Bose–Hubbard model on the hexagonal close-packed lattice at fixed chemical potential: moment bootstrap

Each site of the infinite hexagonal close-packed lattice holds any number of bosons, n = b†b. A site has 6 in-plane bonds and 6 interlayer bonds.
H = −Σ_in-plane (b_i†b_j + h.c.) − Σ_interlayer (b_i†b_j + h.c.) + 50 Σ n_i(n_i − 1) − 19 Σ n_i.
Bound e, the lowest energy per site over all particle numbers.

Bounds and proved ranges are rounded outwards (lower ends down, upper ends up). Gaps come from the rounded bounds.

For a first lower bound, dropping (b_i − b_j)†(b_i − b_j) ≥ 0 from every bond leaves 50n(n − 1) − 31n on each site. For n = 0, 1, 2, … this convex function starts 0, −31, 38, 207, so e ≥ −31.

Trial states give the upper bounds −19 from mean-field theory, which has n = 1; −19.063 from a product of clusters of 4 sites. A pair gas starts from n = 1 everywhere, with energy −19. Exciting a bond to the normalized first-order correction to its two sites costs Δ = 100, with matrix element τ = 2 on in-plane and interlayer bonds. Let ψ be the square root of a distribution that excites disjoint bonds with weight y² each, y = 0.02. As ψ ≥ 0 and no off-diagonal element of H is positive, other hops can be dropped, and a bond that is excited with probability w adds at most w(Δ − 2τ/y). The monomer–dimer recursion gives w ≥ 0.0003963. With 3 and 3 bonds per site that adds at most −0.237, so e ≤ −19.237.

The bootstrap works with the moments of a large periodic lattice's ground state, which stays a ground state when averaged over the space group, complex conjugation and the global phase. Let 1 be a neighbour of site 0 across an in-plane bond and 2 be a neighbour across an interlayer bond, and average over the choices. Then
e = −19⟨n⟩ + 50⟨b†²b²⟩ − 6⟨b₀†b₁⟩ − 6⟨b₀†b₂⟩.
Minimizing this under constraints that the ground state obeys gives a lower bound. For any operators O, the matrix ⟨O†O′⟩ is positive (positivity), and ⟨[H, O]⟩ = 0 (stationarity). As no O can lower the energy, the matrix G(O, O′) = ½⟨O†[H, O′] + O′†[H, O]⟩ is positive too (stability). For example,
G(b, b) = 19⟨n⟩ − 100⟨b†²b²⟩ + 6⟨b₀†b₁⟩ + 6⟨b₀†b₂⟩
G(b†, b†) = −19 + 181⟨n⟩ + 100⟨b†²b²⟩ − 6⟨b₀†b₁⟩ − 6⟨b₀†b₂⟩
G(n, n) = 6⟨b₀†b₁⟩ + 6⟨b₀†b₂⟩
G(b², b²) = −62⟨b†²b²⟩ − 200⟨b†³b³⟩ + 12⟨b₀†²b₀b₁⟩ + 12⟨b₀†²b₀b₂⟩
G(b†b², b†b²) = −81⟨b†²b²⟩ − 281⟨b†³b³⟩ − 100⟨b†⁴b⁴⟩ + 12⟨b₀†²b₀b₁⟩ + 12⟨b₀†²b₀b₂⟩ + 6⟨b₀†³b₀²b₁⟩ + 6⟨b₀†³b₀²b₂⟩
G(b†², b†²) = 124 + 1448⟨n⟩ + 1262⟨b†²b²⟩ + 200⟨b†³b³⟩ − 24⟨b₀†b₁⟩ − 24⟨b₀†b₂⟩ − 12⟨b₀†²b₀b₁⟩ − 12⟨b₀†²b₀b₂⟩
G(b, b†b²) = −81⟨b†²b²⟩ − 100⟨b†³b³⟩ + 6⟨b₀†²b₀b₁⟩ + 6⟨b₀†²b₀b₂⟩

The first rung is positivity for the operators 1, b₀², b₀³, and b, b† and n on site 0 and its 12 neighbours. Later rungs add stationarity and stability, which grow with the moments in use, and these groups of operators with their adjoints (not counting any that the first rung has):
hops (24 operators): b_i†b_j, n_j on bonds at site 0
cubics (122 operators): b_i, n_i b_i, n_i b_j, b_i†b_j² on the hops' bonds
pairs (49 operators): b_i², b_i b_j there
quartics (73 operators): b_i†²b_i², b_i†²b_i b_j, n_i n_j there
integers: ⟨O†(n₀ − m)(n₀ − m − 1)O′⟩ is positive, for m = 0…3 and O of degree 2 or less
Each dual certificate is checked in interval arithmetic. Its residual is controlled by a priori bounds ⟨b†ᵏbᵏ⟩ ≤ 1.4, 0.41, 0.11, 0.037, … for k = 1, 2, …, which follow from G(bᵏ, bᵏ) ≥ 0.

Each row keeps the earlier constraints. Where there was a choice, the first column shows the gap that each candidate would leave, and the best was taken. Gaps to −19.237 are relative to the size of the best trial state's retained hopping energy, which is 0.476.
gap if added | added | moments | largest matrix | e ≥ | gap | seconds (other candidates excluded)
– | first rung | 19 | 14 | −31.001 | 2471% | 0.02
– | stationarity and stability | 38 | 14 | −31.001 | 2471% | 0.03
hops 614%, cubics 54%, pairs 2412%, quartics 2144%, integers 2467%* | cubics | 226 | 74 | −19.492 | 54% | 0.6
hops 54%, pairs 47%, quartics 54%, integers 39% | integers | 445 | 74 | −19.423 | 39% | 2
hops 39%*, pairs 39%*, quartics 39% | quartics | 582 | 87 | −19.423 | 39% | 2
hops 36%, pairs 38% | hops | 3135 | 111 | −19.408 | 36% | 70
– | pairs | 3135 | 111 | −19.407 | 36% | 84
The last rung has 138 stationarity equations. Its gap is 287% without stability, 51% without cubics, 39%* without quartics, 38% without hops, 38% without integers and still 36% without stationarity or without pairs. An asterisk means that the solver stalled short of the optimum, and the entry is the best that was certified with those constraints or some of them.

Some optimal moments of the first and last rungs follow. They are uncertified, and quantities at an optimum use their unrounded values. Extremizing a moment on the last rung, with the energy held below the best trial state's, proves a range for it. A dash marks a first-rung moment that isn't in e, or a range that wasn't calculated.
moment | first rung | last rung | proved range
⟨n⟩ | 1.000 | 0.997 | 0.953 to 1.001
⟨b†²b²⟩ | 0.000 | 0.013 | 0.004 to 0.017
⟨b₀†b₁⟩ | 1.00 | 0.09 | 0.03 to 0.16
⟨b₀†b₂⟩ | 1.000 | 0.092 | –
⟨n₀n₁⟩ | – | 0.993 | –
⟨b†³b³⟩ | – | 0.00004 | –
At the last optimum, G(b, b†b²)² ≤ G(b, b) G(b†b², b†b²) reads 0.486² ≤ 18.8 × 0.0680. The bounds leave open whether the density is exactly 1. In all, −19.407 ≤ e ≤ −19.237. Fitted to the last rung's moments, the operator A ≈ b₀ + 9.47n₀b₀ + 0.16 Σ_in-plane b_j + 0.26 Σ_interlayer b_j + 0.19n₀ Σ_in-plane b_j + 0.16n₀ Σ_interlayer b_j − 3.38 Σ_in-plane n_j b_j − 1.69 Σ_interlayer n_j b_j has ⟨A†A⟩ = 0.037 before rounding, against 1.0 for its first term alone, so its square is a nearly tight constraint.

With stationarity, stability, cubics, integers and quartics added, at other chemical potentials:
coefficient of Σ n | e ≥ | trial state's e | ⟨n⟩
6 | −1.14 | −0.89 | 0.20 to 0.42
−44 | −44.40 | −44.23 | 0.992 to 1.004
−69 | −69.40 | −69.23 | 0.996 to 1.038